Consistent marginals for the spin-1 Ising chain with a field along z and a three-spin term

Each site n ∈ ℤ has a spin Sₙ of length 1 (ħ = 1), and

H = Σₙ [−SˣₙSˣₙ₊₁ − 2 Sᶻₙ + 0.25 (SˣₙSᶻₙ₊₁Sˣₙ₊₂ + SʸₙSᶻₙ₊₁Sʸₙ₊₂)].

Bound the ground-state energy per site, e, by requiring a cluster's density matrix to look translation invariant.

Gaps and percentages come from the printed, rounded numbers, unless stated otherwise.

On S₁…S₄, sharing each term equally among its copies gives

K = −(1/3) (Sˣ₁Sˣ₂ + Sˣ₂Sˣ₃ + Sˣ₃Sˣ₄) − (1/2) (Sᶻ₁ + Sᶻ₂ + Sᶻ₃ + Sᶻ₄) + (1/8) (Sˣ₁Sᶻ₂Sˣ₃ + Sʸ₁Sᶻ₂Sʸ₃ + Sˣ₂Sᶻ₃Sˣ₄ + Sʸ₂Sᶻ₃Sʸ₄),

whose translates add up to H. The sectors of K begin at −2.0961 for even parity of the number of steps down from all spins up and −1.800 for odd. So e ≥ −2.0961 (bounds are verified and rounded outwards). Averaged over translations, the true state has the same reduced density matrix (marginal) on S₁S₂S₃ and S₂S₃S₄, and minimizing ⟨K⟩ under that condition raises the bound to −2.0738. To see what matters, each row below requires one more operator to have the same mean on all its copies in the cluster. Each was picked for its gain and simplicity, from up to 13 tried at that step.

operator | copies' means in the previous optimal density matrix | e ≥ | part of the full gain so far | lost if only this row is dropped (from unrounded values)
SᶻₙSᶻₙ₊₁ | 0.916, 0.880, 0.916 | −2.0812 | 67% | under 0.1%
(Sᶻₙ)² | 0.975, 0.941, 0.941, 0.975 | −2.0762 | 89% | under 0.1%
SʸₙSʸₙ₊₁ | −0.141, −0.126, −0.141 | −2.0752 | 94% | 6%
Sᶻₙ | 0.955, 0.952, 0.952, 0.955 | −2.0746 | 96% | 6%
(Sˣₙ)² | 0.562, 0.551, 0.551, 0.562 | −2.0739 | 99.6% | 3%

The multipliers of these conditions add terms that cancel between translates. Rounded, they give the certificate

K′ = −0.34 Sˣ₁Sˣ₂ − 0.32 Sˣ₂Sˣ₃ − 0.34 Sˣ₃Sˣ₄ − Sᶻ₂ − Sᶻ₃ + 0.125 (Sˣ₁Sᶻ₂Sˣ₃ + Sʸ₁Sᶻ₂Sʸ₃) + 0.125 (Sˣ₂Sᶻ₃Sˣ₄ + Sʸ₂Sᶻ₃Sʸ₄) − 0.04 Sᶻ₁Sᶻ₂ + 0.08 Sᶻ₂Sᶻ₃ − 0.04 Sᶻ₃Sᶻ₄ − 0.04 (Sᶻ₁)² + 0.04 (Sᶻ₂)² + 0.04 (Sᶻ₃)² − 0.04 (Sᶻ₄)² − 0.1 Sʸ₁Sʸ₂ + 0.2 Sʸ₂Sʸ₃ − 0.1 Sʸ₃Sʸ₄ + 0.06 (Sˣ₁)² − 0.06 (Sˣ₂)² − 0.06 (Sˣ₃)² + 0.06 (Sˣ₄)².

The sectors of K′ begin at −2.0741 for even parity and −2.067 for odd. So e ≥ −2.0741. The last row's −2.0739 uses the multipliers before rounding, and the full −2.0738 uses all the conditions, in separate certificates.

Matrix-product states of bond dimension χ give e ≤ −2.0685 (χ = 2) and −2.0699 (χ = 4 to 32). The best product state found has −2.0000, so the correlation energy is about 0.0699. The table's three lower bounds impose no condition, equal means for the terms of H, and equal marginals. The gap from the third to −2.0699 is given relative to the correlation energy.

cluster | states | no condition | terms of H | marginals | gap | time
S₁S₂S₃ | 27 | −2.108 | −2.085 | −2.085 | 22% | 0.3 s
S₁…S₄ | 81 | −2.0961 | −2.0765 | −2.0738 | 5.6% | 0.07 s
S₁…S₅ | 243 | −2.090 | −2.0729 | −2.0723 | 3.4% | 2 s

Hence −2.0723 ≤ e ≤ −2.0699. The lower bound comes from the marginals on S₁…S₅, by a separate certificate that is not printed. On S₁…S₅, operators outside H close 20% of the gap left at −2.0729.

uncertified mean | optimum on 4 spins | on 5 | trial state
SˣₙSˣₙ₊₁ | 0.152 | 0.158 | 0.154
Sᶻₙ | 0.956 | 0.955 | 0.957
SˣₙSᶻₙ₊₁Sˣₙ₊₂ + SʸₙSᶻₙ₊₁Sʸₙ₊₂ | −0.041 | −0.018 | −0.002
SᶻₙSᶻₙ₊₁ | 0.934 | 0.932 | 0.936
(Sᶻₙ)² | 0.959 | 0.958 | 0.961
SʸₙSʸₙ₊₁ | −0.132 | −0.123 | −0.122
(Sˣₙ)² | 0.554 | 0.552 | 0.551

The optimum has entropy 0.03 bits on S₁…S₄ but 0.26 on S₁S₂S₃, a drop that no translation-invariant state can have. On S₁…S₅ the drop is 0.26 bits.